H₄³⁺ as an irregular planar cluster: a lower bound from the local energy, built term by term

An electron moves around these fixed nuclei, with positions (x, y, z) in bohr:
  1: charge 1 at (−3.8, 0, 0)
  2: charge 1 at (−0.5, −1.5, 0)
  3: charge 1 at (0.8, 2.3, 0)
  4: charge 1 at (3.5, −0.8, 0)
E is the ground-state energy. In atomic units, without the constant repulsion between the nuclei, H = −∇²/2 + V, where V is the sum over the nuclei of −(charge)/(distance from the nucleus). Write Δ for ∇².
A variational calculation with many Gaussians gives E ≈ −1.3206 (computed). The task is to prove a lower bound without a basis set.

Terms that are alike share a coefficient, and are written as sums:
  Σ is over all the nuclei
  Σ_A is over nucleus 1
  Σ_B is over nucleus 2
  Σ_C is over nucleus 3
  Σ_D is over nucleus 4
  Σ_K is over the pair (1, 2), 3.6 apart
  Σ_L is over the pair (2, 3), 4.0 apart
  Σ_M is over the pair (2, 4), 4.1 apart
  Σ_O is over the pair (1, 3), 5.1 apart
  Σ_U is over the triple (1, 2, 3)
Inside a sum, a, b and d are the electron's distances from the first, second and third nucleus. So |∇a| = 1 and Δa = 2/a, and c = ∇a·∇b is the cosine of the angle between the directions to the two nuclei. Also r² = x² + y² + z².

The local energy of φ = exp(−S) is
  W = Hφ/φ = V + ΔS/2 − |∇S|²/2.
For any state ψ, integration by parts gives ⟨ψ|H − W|ψ⟩ = ∫|∇ψ − ψ∇φ/φ|²/2 ≥ 0, so E ≥ inf W (Barta's inequality). Here S must be finite inside the region. It may have cusps, but no kink across a surface, which would add a delta function to W. W is concave in the coefficients of S, so optimizing them is a convex problem with one constraint for each configuration, and only a few constraints are active. Adding a multiple of f to S changes W at the rate Δf/2 − ∇S·∇f. It can raise the best bound by at most its coefficient times the sum of these rates, weighted by the active constraints' Lagrange multipliers. Limits are for ε → 0⁺. Where W diverges, the constraint is that its leading coefficient is not negative, and the rates are those of that coefficient. The rates use the printed coefficients. Multipliers and optimized values are only computed. The multipliers add up to 1, apart from those where W diverges, and negligible ones are left out. “Proved” means that W ≥ the bound was verified for all configurations by interval arithmetic on boxes, with 1/r as a coordinate far away, and with each pole bounded through its coefficient. Proved bounds are rounded down, and the gaps and their percentages come from the bounds and E as printed.

Start with S = α Σ_A(a) + β Σ_B(a) + γ Σ_C(a) + δ Σ_D(a), a product of orbitals on all the nuclei. W's poles at the nuclei must not be negative, so α ≥ 1, β ≥ 1, γ ≥ 1 and δ ≥ 1. But far away all the ∇a are parallel, so |∇S|² tends to at least 16, and the best bound is only −8. S needs each cusp only near its own nucleus.

Each new term comes from a scan of simple ones, with additive constants sized from the variational calculation. Every candidate in turn is added, with all the coefficients roughly optimized, and one is picked by how close its bound comes to the computed E, with a penalty for a long formula. The other candidates shown are sampled afterwards, favouring those that gain, but leaving out any that beat it or nearly tie. Pairs of the candidates shown are tried too, though some may be skipped. A pair is kept only if it looks clearly better than those tried that include the term picked and have no tiny coefficient. The search also tries dropping a term that it added earlier. These tries are reported only when they are adopted.

Round 1. About 330 candidates are tried for a term ηf, including these:
  f = Σ_A(ln(5 + a)), Δf = Σ_A(2/(a(5 + a)) − 1/(5 + a)²).
  f = Σ_L((a − b)²/(a + b)²), Δf = Σ_L(4(a − b)/(a(a + b)²) − 4(a − b)/(b(a + b)²) + 4(1 − c)/(a + b)² − 4(a − b)²/(a(a + b)³) − 4(a − b)²/(b(a + b)³) + 12(1 + c)(a − b)²/(a + b)⁴).
  f = x²/√(5 + r²), Δf = −7x²/((5 + r²)√(5 + r²)) + 3r²x²/((5 + r²)²√(5 + r²)) + 2/√(5 + r²).
  f = ln(Σ(exp(−0.8a))), for which, with m for the sum, ∇m = Σ((−0.8 exp(−0.8a))∇a), Δm = Σ((0.64 − 1.6/a) exp(−0.8a)) and Δf = Δm/m − |∇m|²/m².
  f = ln(Σ(1/(10 + a²))), for which, with m for the sum, ∇m = Σ((−2a/(10 + a²)²)∇a), Δm = Σ(8a²/(10 + a²)³ − 6/(10 + a²)²) and Δf = Δm/m − |∇m|²/m².
With all the coefficients optimized again:
  f | best η | bound
  Σ_A(ln(5 + a)) | 1.6 | −7.33
  Σ_L((a − b)²/(a + b)²) | −2.6 | −2.23
  x²/√(5 + r²) | no gain (meaning under about 1% of what is left to gain)
  ln(Σ(exp(−0.8a))) | −1.3 | −1.39
  ln(Σ(1/(10 + a²))) | no gain
Keep ln(Σ(exp(−0.8a))), so that S = α Σ_A(a) + β Σ_B(a) + γ Σ_C(a) + δ Σ_D(a) + η ln(Σ(exp(−0.8a))).
With η = −1.29, δ = 0.05, γ = 0.063, β = 0.125 and α = 0.05, E ≥ −1.393 is proved, which leaves a gap of 0.072 to the computed E.
At the optimum, the active constraints are:
  (1) (−0.35, −0.43, 1.06), 1.5 from nucleus 2: multiplier 0.68
  (2) (−0.72, −2.17, 0), 0.71 from nucleus 2: multiplier 0.3
  (3) (0.9, 2.6, 0), 0.32 from nucleus 3: multiplier 0.02
  (4) (3.5 + ε, −0.8, 0), on nucleus 4: εW → δ − 0.741η − 1 (to three digits), multiplier 0.096

Round 2. About 320 candidates are tried for a term ζf, including these:
  f = Σ_K(ln(a + b)), Δf = Σ_K(2/(a(a + b)) + 2/(b(a + b)) − 2(1 + c)/(a + b)²).
  f = Σ_O(a/(2 + b)), Δf = Σ_O(2/(a(2 + b)) − 2a/(b(2 + b)²) − 2c/(2 + b)² + 2a/(2 + b)³).
  f = Σ_B(ln(5 + a)), Δf = Σ_B(2/(a(5 + a)) − 1/(5 + a)²).
  f = ln(Σ_A(exp(−a)) + 0.5 Σ_B(exp(−a)) + Σ_C(exp(−a)) + Σ_D(exp(−a))).
  f = ln(Σ_A(exp(−2a)) + 2 Σ_B(exp(−2a)) + Σ_C(exp(−2a)) + Σ_D(exp(−2a))).
  f = Σ_O(ln(a² + b²)), Δf = Σ_O(12/(a² + b²) − 4a²/(a² + b²)² − 4b²/(a² + b²)² − 8abc/(a² + b²)²).
With all the coefficients optimized again:
  f | rates at (1), (2), (3), (4) | weighted sum | best ζ | bound
  Σ_K(ln(a + b)) | −0.042, −0.042, −0.20, 0 | −0.045 | −0.17 | −1.386
  Σ_O(a/(2 + b)) | −0.0014, 0.069, −1.9, 0 | −0.018 | no gain
  Σ_B(ln(5 + a)) | −0.023, 0.024, −0.12, 0 | −0.011 | −1.5 | −1.382
  ln(Σ_A(exp(−a)) + 0.5 Σ_B(exp(−a)) + Σ_C(exp(−a)) + Σ_D(exp(−a))) | 0.28, −0.064, −1.8, −0.97 | 0.042 | 0.56 | −1.370
  ln(Σ_A(exp(−2a)) + 2 Σ_B(exp(−2a)) + Σ_C(exp(−2a)) + Σ_D(exp(−2a))) | 0.26, −0.45, −3.8, −2.0 | −0.23 | −0.019 | −1.387
  Σ_O(ln(a² + b²)) | 0.143, −0.294, −0.233, 0 | 0.0044 | no gain
Keep ln(Σ_A(exp(−a)) + 0.5 Σ_B(exp(−a)) + Σ_C(exp(−a)) + Σ_D(exp(−a))), so that S = α Σ_A(a) + β Σ_B(a) + γ Σ_C(a) + δ Σ_D(a) + η ln(Σ(exp(−0.8a))) + ζ ln(Σ_A(exp(−a)) + 0.5 Σ_B(exp(−a)) + Σ_C(exp(−a)) + Σ_D(exp(−a))).
With ζ = 0.6, η = −2.1, δ = 0.03, γ = 0.06, β = 0.1 and α = 0.03, E ≥ −1.372 is proved, which leaves a gap of 0.051.

Round 3. About 320 candidates are tried for a term κf, including these:
  f = Σ_L(ab/(a + b)), Δf = Σ_L(2a/(b(a + b)) + 2b/(a(a + b)) + 2c/(a + b) − 2a(2 + c)/(a + b)² − 2b(2 + c)/(a + b)² + 4ab(1 + c)/(a + b)³).
  f = Σ_M(ln(a² + b²)), Δf = Σ_M(12/(a² + b²) − 4a²/(a² + b²)² − 4b²/(a² + b²)² − 8abc/(a² + b²)²).
  f = Σ_M(ab/(5 + a + b)), Δf = Σ_M(2a/(b(5 + a + b)) + 2b/(a(5 + a + b)) + 2c/(5 + a + b) − 2a(2 + c)/(5 + a + b)² − 2b(2 + c)/(5 + a + b)² + 4ab(1 + c)/(5 + a + b)³).
  f = Σ_C(√(5 + a²)), Δf = Σ_C(3/√(5 + a²) − a²/((5 + a²)√(5 + a²))).
  f = ln(Σ_A(exp(−0.8a)) + Σ_B(exp(−0.8a)) + 0.5 Σ_C(exp(−0.8a)) + Σ_D(exp(−0.8a))).
  f = Σ_U(ln(a + b + d)).
  f = y²/√(5 + r²), Δf = −7y²/((5 + r²)√(5 + r²)) + 3r²y²/((5 + r²)²√(5 + r²)) + 2/√(5 + r²).
With all the coefficients optimized again:
  f | best κ | bound
  Σ_L(ab/(a + b)) | −0.092 | −1.367
  Σ_M(ln(a² + b²)) | −0.025 | −1.369
  Σ_M(ab/(5 + a + b)) | no gain
  Σ_C(√(5 + a²)) | no gain
  ln(Σ_A(exp(−0.8a)) + Σ_B(exp(−0.8a)) + 0.5 Σ_C(exp(−0.8a)) + Σ_D(exp(−0.8a))) | 0.86 | −1.360
  Σ_U(ln(a + b + d)) | −0.21 | −1.367
  y²/√(5 + r²) | −0.023 | −1.368
Keep ln(Σ_A(exp(−0.8a)) + Σ_B(exp(−0.8a)) + 0.5 Σ_C(exp(−0.8a)) + Σ_D(exp(−0.8a))), so that S = α Σ_A(a) + β Σ_B(a) + γ Σ_C(a) + δ Σ_D(a) + η ln(Σ(exp(−0.8a))) + ζ ln(Σ_A(exp(−a)) + 0.5 Σ_B(exp(−a)) + Σ_C(exp(−a)) + Σ_D(exp(−a))) + κ ln(Σ_A(exp(−0.8a)) + Σ_B(exp(−0.8a)) + 0.5 Σ_C(exp(−0.8a)) + Σ_D(exp(−0.8a))).
With κ = 0.9, ζ = 0.93, η = −3.43, δ = 0.06, γ = 0.02, β = 0.09 and α = 0.06, E ≥ −1.362 is proved, which leaves a gap of 0.041.

So far, S = 0.06 Σ_A(a) + 0.09 Σ_B(a) + 0.02 Σ_C(a) + 0.06 Σ_D(a) − 3.43 ln(Σ(exp(−0.8a))) + 0.93 ln(Σ_A(exp(−a)) + 0.5 Σ_B(exp(−a)) + Σ_C(exp(−a)) + Σ_D(exp(−a))) + 0.9 ln(Σ_A(exp(−0.8a)) + Σ_B(exp(−0.8a)) + 0.5 Σ_C(exp(−0.8a)) + Σ_D(exp(−0.8a)))
gives E ≥ −1.362. The gap is 3.1% of the binding energy, −E.

The search went further. Those steps are left out, as each gained little or was not proved, but they did lead to a better bound. The best one proved is E ≥ −1.357, which leaves a gap of 0.036, and comes from
  S = 0.05 Σ_A(a) + 0.114 Σ_B(a) + 0.016 Σ_C(a) + 0.06 Σ_D(a) − 3.532 ln(Σ(exp(−0.8a))) + 0.93 ln(Σ_A(exp(−a)) + 0.5 Σ_B(exp(−a)) + Σ_C(exp(−a)) + Σ_D(exp(−a))) + ln(Σ_A(exp(−0.8a)) + Σ_B(exp(−0.8a)) + 0.5 Σ_C(exp(−0.8a)) + Σ_D(exp(−0.8a))) + 0.2 Σ_K(a/(a + b)).